Ising model on the trillium lattice, with J₁, J₂, J₃, J₅ and J₆

The infinite trillium lattice has sites (2,1,−1), (0,0,0), (−1,2,1), (1,−1,2), repeated with periods (4,0,0), (0,4,0) and (0,0,4), with metric R² = x² + y² + z². Each site has a spin σ = ±1, and H = Σ J σᵢσⱼ, counting each pair once, with couplings labelled by symmetry class.

class | R² | example | pairs per site
1 | 6 | (2,1,−1) to (0,0,0) | 3
2 | 14 | (0,0,0) to (3,2,1) | 6
3 | 16 | (0,0,0) to (4,0,0) | 3
5 | 30 | (0,0,0) to (−5,2,1) | 6
6 | 32 | (4,0,0) to (0,4,0) | 3

Bound the ground-state energy per site, E₀, for (J₁, J₂, J₃, J₅, J₆) = (−4, 2, 1, 1, 1), (3, −1, 1, −1, 1), (−3, −1, 1, 1, −1), (10, 4, −7, 5, 5) and (5, 1, 2, −1, −1).

With spatial averages C = ⟨σᵢσⱼ⟩, the energy per site is E = 3J₁C₁ + 6J₂C₂ + 3J₃C₃ + 6J₅C₅ + 3J₆C₆. An inequality that holds in every state of a small cluster can be averaged over all the cluster's symmetry images. That makes it a linear constraint on these moments in any configuration, periodic or not. Below, a, b, c, … are the values on a cluster's sites, in order, and brackets give the classes of their pairs. Each step adds a constraint that the last optimum violates, and minimizes E again. The steps were picked from a wider search, with the final certificate known.

For (−4, 2, 1, 1, 1), E = −12C₁ + 12C₂ + 3C₃ + 6C₅ + 3C₆. Term by term, E ≥ −36 at the moments (C₁, C₂, C₃, C₅, C₆) = (1, −1, −1, −1, −1).
On the triangle a (2,1,−1), b (0,0,0), c (−1,2,1) [ab, bc in class 1; ac in 2], ⟨(a−b+c)²⟩ = 3 − 4C₁ + 2C₂ ≥ 1, as the sum is odd, so L₁ = 1 − 2C₁ + C₂ ≥ 0. It was −2 at the last optimum; now linear programming gives E ≥ −24 at (0, −1, −1, −1, −1).
On the triangle a (1,−1,−2), b (4,0,0), c (0,4,0) [ab in 2; ac in 5; bc in 6], (a+b+c)² ≥ 1 gives L₂ = 1 + C₂ + C₅ + C₆ ≥ 0. It was −2; now E ≥ −18 at (0, −1, −1, −1, 1).
On (2,−3,−1), (0,0,0), (3,2,1) [ab, bc in 2; ac in 5], (a+b+c)² ≥ 1 gives L₃ = 1 + 2C₂ + C₅ ≥ 0. It was −2; now E ≥ −15 at (1/2, 0, −1, −1, 0).
On (2,1,−1), (0,0,0), (4,0,0) [ab, ac in 1; bc in 3], (b+c−a)² ≥ 1 gives L₄ = 1 − 2C₁ + C₃ ≥ 0. It was −1; now E ≥ −12 at (1/2, 0, 0, −1, 0).
The certificate is E + 12 = 3L₁ + 3L₂ + 3L₃ + 3L₄, in which no term is negative. From above, a search of periodic cells suggests σ = −1 only where y + z ≡ 0, 1, 7 mod 8 (8-site cell). Per cell 8 of 24, 32 of 48, 16 of 24, 32 of 48 and 16 of 24 pairs are antiparallel, and the moments are (1/3, −1/3, −1/3, −1/3, −1/3), so E₀ = −12.
Relative to the ordering energy (a uniformly random configuration’s energy minus this one’s), 12, the gap went 200%, 100%, 50%, 25%, 0, and dropping one constraint reopens it to 50% (L₁), 25% (L₂), 50% (L₃) or 25% (L₄). The simpler choice of σ = −1 only where z ≡ 1 mod 2 (4-site cell) has moments (−1/3, −1/3, 1, −1/3, 1), so the certificate's nonzero terms are L₁ = 4/3, L₂ = 4/3 and L₄ = 8/3, and it lies 3·(4/3) + 3·(4/3) + 3·(8/3) = 16 above the lower bound.

For (3, −1, 1, −1, 1), E = 9C₁ − 6C₂ + 3C₃ − 6C₅ + 3C₆. With L₁ to L₄, E ≥ −27 at (−1, 1, −1, 1, −1).
On (−2,1,−1), (0,0,0), (3,2,1) [ab in 1; bc in 2; ac in 5], (a+b−c)² ≥ 1 gives L₅ = 1 + C₁ − C₂ − C₅ ≥ 0. It was −2; now E ≥ −15 at (−1, 1, −1, −1, −1).
On (0,0,0), (4,0,0), (0,4,0) [ab, ac in 3; bc in 6], (a+b+c)² ≥ 1 gives L₆ = 1 + 2C₃ + C₆ ≥ 0. It was −2; now E ≥ −12 at (−1, 1, 0, −1, −1).
On (−2,1,−1), (0,0,0), (−1,2,1) [all pairs in class 1], (a+b+c)² ≥ 1 gives L₇ = 1 + 3C₁ ≥ 0. It was −2; now E ≥ −10 at (−1/3, 1, 0, −1/3, −1).
On the sites of L₂, (b+c−a)² ≥ 1 gives L₈ = 1 − C₂ − C₅ + C₆ ≥ 0. It was −2/3; now E ≥ −9 at (−1/3, 1, −1/3, −1/3, −1/3).
The certificate is E + 9 = (9/2)L₅ + (3/2)L₆ + (3/2)L₇ + (3/2)L₈. Take σ = −1 only where 2x + y + z ≡ 0, 5, 7 mod 8 (8-site cell). Per cell 16 of 24, 16 of 48, 16 of 24, 16 of 48 and 16 of 24 pairs are antiparallel, and the moments are (−1/3, 1/3, −1/3, 1/3, −1/3), so E₀ = −9.
Relative to the ordering energy, 9, the gap went 200%, 67%, 33%, 11%, 0, and dropping one constraint reopens it to 67% (L₅), 22% (L₆), 33% (L₇) or 11% (L₈). The simpler choice of σ = +1 everywhere has moments (1, 1, 1, 1, 1), so the certificate's nonzero terms are L₆ = 4 and L₇ = 4, and it lies (3/2)·4 + (3/2)·4 = 12 above the lower bound.

For (−3, −1, 1, 1, −1), E = −9C₁ − 6C₂ + 3C₃ + 6C₅ − 3C₆. With L₁ to L₈, E ≥ −21 at (1, 1, 1, −1, 1).
On the sites of L₅, (a−b+c)² ≥ 1 gives L₉ = 1 − C₁ − C₂ + C₅ ≥ 0. It was −2; now E ≥ −12 at (0, 1, −1, 0, 1).
On (0,0,0), (4,0,0), (2,1,3) [ac, bc in 2; ab in 3], (a+b−c)² ≥ 1 gives L₁₀ = 1 − 2C₂ + C₃ ≥ 0. It was −2, but (0, 0, −1, −1, 1) still reaches −12.
On (4,0,0), (0,4,0), (−1,2,1) [bc in 1; ac in 5; ab in 6], (a−b+c)² ≥ 1 gives L₁₁ = 1 − C₁ + C₅ − C₆ ≥ 0. It was −1; now E ≥ −9 at (1, 1, 1, 1, 1).
The certificate is E + 9 = (3/2)L₄ + 3L₉ + (3/2)L₁₀ + 3L₁₁. Take σ = +1 everywhere. Per cell 0 of 12, 0 of 24, 0 of 12, 0 of 24 and 0 of 12 pairs are antiparallel, which matches the optimum, so E₀ = −9.
Relative to the ordering energy, 9, the gap went 133%, 33%, 33%, 0, and dropping one constraint reopens it to 13% (L₄), 67% (L₉), 33% (L₁₀) or 33% (L₁₁). For general couplings the multipliers are (−3J₁ − 6J₅)/2 on L₄, −3J₁ − 6J₂ − 6J₃ − 6J₅ on L₉, (3J₁ + 6J₃ + 6J₅)/2 on L₁₀, 3J₁ + 6J₂ + 6J₃ + 12J₅ on L₁₁ and −3J₁ − 6J₂ − 6J₃ − 12J₅ − 3J₆ on (1 − C₆). Varying J₆ alone, the proof holds for J₆ ≤ −1.

For (10, 4, −7, 5, 5), E = 30C₁ + 24C₂ − 21C₃ + 30C₅ + 15C₆. With L₁ to L₁₁, E ≥ −61 at (−1/3, 0, 1, −1, 0).
On the sites of L₅, (a+b+c)² ≥ 1 gives L₁₂ = 1 + C₁ + C₂ + C₅ ≥ 0. It was −1/3; now E ≥ −58 at (−1/3, 1/3, 1, −1, −1/3).
On the sites of L₆, (b+c−a)² ≥ 1 gives L₁₃ = 1 − 2C₃ + C₆ ≥ 0. It was −4/3; now E ≥ −44 at (−1/3, 1/3, 1/3, −1, −1/3).
On the sites of L₁₁, (a+b+c)² ≥ 1 gives L₁₄ = 1 + C₁ + C₅ + C₆ ≥ 0. It was −2/3; now E ≥ −41 at (−1/3, 1/3, 2/3, −1, 1/3).
On (0,0,0), (4,0,0), (3,2,1) [bc in 1; ac in 2; ab in 3], (b+c−a)² ≥ 1 gives L₁₅ = 1 + C₁ − C₂ − C₃ ≥ 0. It was −1/3; now E ≥ −204/5 at (−1/5, 1/5, 3/5, −1, 1/5).
On (2,5,−1), (0,0,0), (4,0,0) [bc in 3; ab, ac in 5], (a+b+c)² ≥ 1 gives L₁₆ = 1 + C₃ + 2C₅ ≥ 0. It was −2/5; now E ≥ −122/3 at (−1/3, 1/9, 5/9, −7/9, 1/9).
On a (0,0,4), b (−2,1,−1), c (−1,6,1), d (4,4,0), e (5,−1,2) [ab, bc, cd, de, ea in class 5], one of a ≠ b, b ≠ c, c ≠ d, d ≠ e, e ≠ a must fail. Their failure rates obey 5(1 + C₅)/2 ≥ 1, or L₁₇ = 3 + 5C₅ ≥ 0. It was −8/9; now E ≥ −202/5 at (−1/3, −1/15, 7/15, −3/5, −1/15).
On a (2,1,−1), b (0,0,0), c (4,0,0), d (0,4,0), e (−1,2,1), f (1,−1,2), g (0,0,4) [ab, ac, be, bf, de, fg in 1; ad, ae, af, cf, ef, eg in 2; bc, bd, bg in 3; ag, ce, df in 5; cd, cg, dg in 6], ⟨(a−b+c+d+e+f+g)²⟩ = 7 + 12C₂ − 6C₃ + 6C₅ + 6C₆ ≥ 1, so L₁₈ = 1 + 2C₂ − C₃ + C₅ + C₆ ≥ 0. It was −4/15; now E ≥ −38 at (−1/3, −1/15, 11/15, −3/5, 7/15).
The certificate is E + 38 = 8L₇ + 6L₁₂ + 6L₁₃ + 3L₁₇ + 9L₁₈. Take σ = −1 only where z ≡ 0, 1, 4, 7, 8 mod 10 (20-site cell). Per cell 40 of 60, 64 of 120, 8 of 60, 96 of 120 and 16 of 60 pairs are antiparallel, which matches the optimum, so E₀ = −38.
Relative to the ordering energy, 38, the gap went 61%, 53%, 16%, 7.9%, 7.4%, 7.0%, 6.3%, 0, and dropping one constraint reopens it to 6.7% (L₇), 7.0% (L₁₇) or 6.3% (L₁₈). Dropping just L₁₂ or L₁₃ costs nothing. As C₆ = 7/15 + (4/3)L₇ − 4L₁₂ − L₁₃ + (2/5)L₁₇ + 2L₁₈, any configuration within ε of E₀ has 7/15 − (2/3)ε ≤ C₆ ≤ 7/15 + (2/9)ε.

For (5, 1, 2, −1, −1), E = 15C₁ + 6C₂ + 6C₃ − 6C₅ − 3C₆. With L₁ to L₁₈, E ≥ −26 at (−1/3, −1, −1, 1, 1).
On the sites of L₄, (a+b+c)² ≥ 1 gives L₁₉ = 1 + 2C₁ + C₃ ≥ 0. It was −2/3; now E ≥ −22 at (−1/3, −1, −1/3, 1, 1).
On the sites of L₂, (a+b−c)² ≥ 1 gives L₂₀ = 1 + C₂ − C₅ − C₆ ≥ 0. It was −2; now E ≥ −14 at (−1/3, −7/9, −1/3, 5/9, −1/3).
On (1,3,−2), (0,0,0), (3,2,1) [all pairs in class 2], (a+b+c)² ≥ 1 gives L₂₁ = 1 + 3C₂ ≥ 0. It was −4/3, but (−1/3, −1/3, −1/3, 1, −1/3) still reaches −14.
On the sites of L₁₆, (b+c−a)² ≥ 1 gives L₂₂ = 1 + C₃ − 2C₅ ≥ 0. It was −4/3; now E ≥ −12 at (−1/3, −1/3, −1/3, 1/3, 1/3).
On a (1,−1,−2), b (1,3,−2), c (2,1,−1), d (0,0,0), e (4,0,0) [ac, ad, bc, cd, ce in 1; ae, bd in 2; ab, de in 3; be in a further class 4, with R² = 22], ⟨(a+b+c+d+e)²⟩ = 5 + 10C₁ + 4C₂ + 4C₃ + 2C₄ ≥ 1, so 2 + 5C₁ + 2C₂ + 2C₃ + C₄ ≥ 0. On a (2,1,−1), b (4,0,0), c (−1,−2,1), d (3,2,1), e (0,0,4) [ab, ad, bd in 1; ce in 2; ac, de in 4; ae, bc in 5; be, cd in 6], ⟨(a+b−c+d−e)²⟩ = 5 + 6C₁ + 2C₂ − 4C₅ − 4C₆ − 4C₄ ≥ 1, so 2 + 3C₁ + C₂ − 2C₅ − 2C₆ − 2C₄ ≥ 0. Adding these two with weights 2 and 1 cancels C₄ and leaves L₂₃ = 6 + 13C₁ + 5C₂ + 4C₃ − 2C₅ − 2C₆ ≥ 0. It was −8/3; now E ≥ −342/37 at (−11/37, 13/37, −11/37, 13/37, 1).
On the sites of L₁₁, (b+c−a)² ≥ 1 gives L₂₄ = 1 + C₁ − C₅ − C₆ ≥ 0. It was −24/37; now E ≥ −9 at (−1/3, −1/3, 1/3, 2/3, 0).
The certificate is E + 9 = (3/8)L₂₀ + (3/2)L₂₂ + (9/8)L₂₃ + (3/8)L₂₄. Take σ = −1 only where x − y + z ≡ 0, 6 mod 8 (8-site cell). Per cell 12 of 24, 24 of 48, 24 of 24, 24 of 48 and 0 of 24 pairs are antiparallel, and the moments are (0, 0, −1, 0, 1), so E₀ = −9.
Relative to the ordering energy, 9, the gap went 189%, 144%, 56%, 56%, 33%, 2.7%, 0, and dropping one constraint reopens it to 1.8% (L₂₀), 24% (L₂₂), 33% (L₂₃) or 2.7% (L₂₄). The simpler choice of σ = −1 only where z ≡ 1 mod 2 (4-site cell) has moments (−1/3, −1/3, 1, −1/3, 1), so the certificate's nonzero terms are L₂₂ = 8/3 and L₂₃ = 8/3, and it lies (3/2)·(8/3) + (9/8)·(8/3) = 7 above the lower bound.

The searches whose results were kept took 2 s.